A Delsarte–Yudin test of the axes through the roots of D₁₀ as a ground state of 1/(r² + 1)² on ℝP⁹

N = 90 undirected axes in ℝ¹⁰ act as classical particles. Two at an angle θ have the distance r = sin θ. The energy E sums 1/(r² + 1)² over all 4005 pairs, and E₀ is its minimum. The candidate is the axes through the vectors in ℝ¹⁰ with 2 entries ±1 and any others 0, normalized.

Bounds are rounded outwards (lower ones down, upper ones up). Unlike other decimals, differences from a bound (also as percentages) use its printed value.

A vector that shares j nonzero positions with a given one, i of them with the opposite sign, can be chosen in C(2, j) C(j, i) C(8, 2 − j) 2^(2 − j) ways, and the inner product is (j − 2i)/2. Opposite points share an axis, so the counts at ± each inner product are added and halved.

With t = cos²θ, a pair has f(t) = 1/(2 − t)². The zonal polynomials of ℝP⁹ are P₁ = (10t − 1)/9, P₂ = (56t² − 24t + 1)/33, P₃ = (1344t³ − 1120t² + 210t − 5)/429, … Decimals are calculated from unrounded values, and then rounded.
t | partners n | f | P₁ | P₂ | P₃
0 | 57 | 1/4 | −1/9 | 1/33 | −5/429
1/4 | 32 | 16/49 | 1/6 | −1/22 | −1/286
So E/N = ½ Σ n f = 4841/392. The candidate's structure factors S_k = 1 + Σ n P_k are S₁ = 0, S₂ = 14/11, S₃ = 32/143, so it's a 1-design. Any configuration's S_k are sums of squares, and for h = Σ c_k P_k,
2E/N = 90c₀ − h(1) + Σ n (f − h) + Σ_(k≥1) c_k S_k.
A bound needs h ≤ f and c₁, c₂, … ≥ 0.

Interpolating f at its own 0, 1/4, 1/4 gives Newton coefficients 1/4, 15/49, 92/343, and h = 55/196 + (765/2401) P₁ + (759/4802) P₂. It proves E₀/N ≥ 12.2489, and misses the candidate by (c₂S₂)/2 ≈ 0.101.

In an ideal 2-design, the 89 partners would have Σt = 8, Σt² = 5/4. Radau quadrature puts them at 0 and the root of 32t − 5, with weights 37.8, 51.2. The divided differences of f at 0, 5/32, 5/32 are
order 0: 1/4, 1024/3481, 1024/3481
order 1: 984/3481, 65536/205379
order 2: 47872/205379
Newton's products expand as
t = 1/10 + (9/10) P₁
t(t − 5/32) = 3/320 + (549/2240) P₁ + (33/56) P₂
So h = 0.280453 + 0.3115378 P₁ + 0.1373572 P₂. The slack f − h = (256/205379)t(t − 5/32)²(492 − 187t)/(2 − t)² is nonnegative on [0, 1). Hence E₀/N ≥ (90c₀ − h(1))/2 ≈ (90 × 0.280453 − 599171/821516)/2, and
12.2557 ≤ E₀/N ≤ 12.3495.

These bounds differ by 0.0938, which is 57% of the 0.166 saved over random positions. Of the slack, 6.8% comes from t = 1/4 and 93.2% from S₂. The candidate is not a ground state: numerical descent reaches a verified E/N ≤ 12.2580, which is below the candidate's E/N by 0.0915, or 98% of the gap. So 12.2557 ≤ E₀/N ≤ 12.2580.

Lower degrees give 12.19 (degree 1, contacts at 0.09).